Temple and Schur bounds for Ni₃ as a triangle

All 3 sites are Ni²⁺ (s = 1). H = Σ J Sᵢ·Sⱼ over 3 bonds (model values, cm⁻¹):
J = 10 on 1–2
J = 5 on 2–3
J = 4 on 1–3
Bound E(S), the lowest energy of total spin S, and find the ground state's spin.

Bounds are rounded outwards (lower ones down, upper ones up), and the squared elements w and the terms of Schur's sum are rounded up. Errors and differences come from the printed numbers.

With S(…) summing spins, H is H₀ = 10 S₁·S₂ + 4 S(1,2)·S₃ plus V = S₂·S₃. If S(1,2) has spin a, H₀ has Kambe's levels ε = 3 a(a+1) + 2 S(S+1) − 24. Also S₂·S₃ ≥ −1×(1 + 1) = −2.

By Weyl, a sector's nth level is at least its nth ε − 2; ρ is this bound for n = 2. Its first Kambe state has ⟨H⟩ = η ≥ E, where each bond of V adds J × projection factors × the dot product of the groups it joins. V's squared elements w to other states follow from 6j symbols, and only nonzero ones are listed. Temple gives E ≥ η − Σw/(ρ − η) if η < ρ. The Schur complement gives E ≥ L if L < ρ and Σ w/(ε − 2 − L) ≤ η − L.

S = 1, 3 multiplets: a = 0 at ε = −20, 1 at −14, 2 at −2.
  η = −20 + 0 = −20, and ρ = −16.
  To a = 1 at −14: w < 1.33334
  Temple: E ≥ −20 − 1.33334/4 ≥ −20.334.
  Schur: L = −20.31 works, as 1.33334/4.31 ≤ 0.30936 ≤ 0.31.

S = 0, 1 multiplet: a = 1 at ε = −18.
  η = −18 + 1×(1/2)×(−2) = −19, which is E.

Diagonalization certifies −20.233564 ≤ E(1) ≤ −20.233563. Errors from that upper end, relative to η − E ≈ −20 + 20.233563 = 0.233563, with Schur and Ritz keeping the lowest Kambe states exactly:
  Weyl: ≥ −22 (756%)
  Temple: ≥ −20.334 (43%)
  1 state: ≥ −20.31 (33%), ≤ −20 (100%)
  2 states: ≥ −20.233594 (0.013%), ≤ −20.23258 (0.42%)
With the true second level, about −14.30446, in place of ρ, Temple's formula would give −20 − 1.33334/5.69554 ≈ −20.23410, an error of 0.23%.

For other spins Weyl gives E(2) ≥ −8 from a = 1, E(3) ≥ 16 from a = 2. So S = 1 is lowest, by between −19 + 20.233563 = 1.233563 and −19 + 20.233564 = 1.233564 cm⁻¹.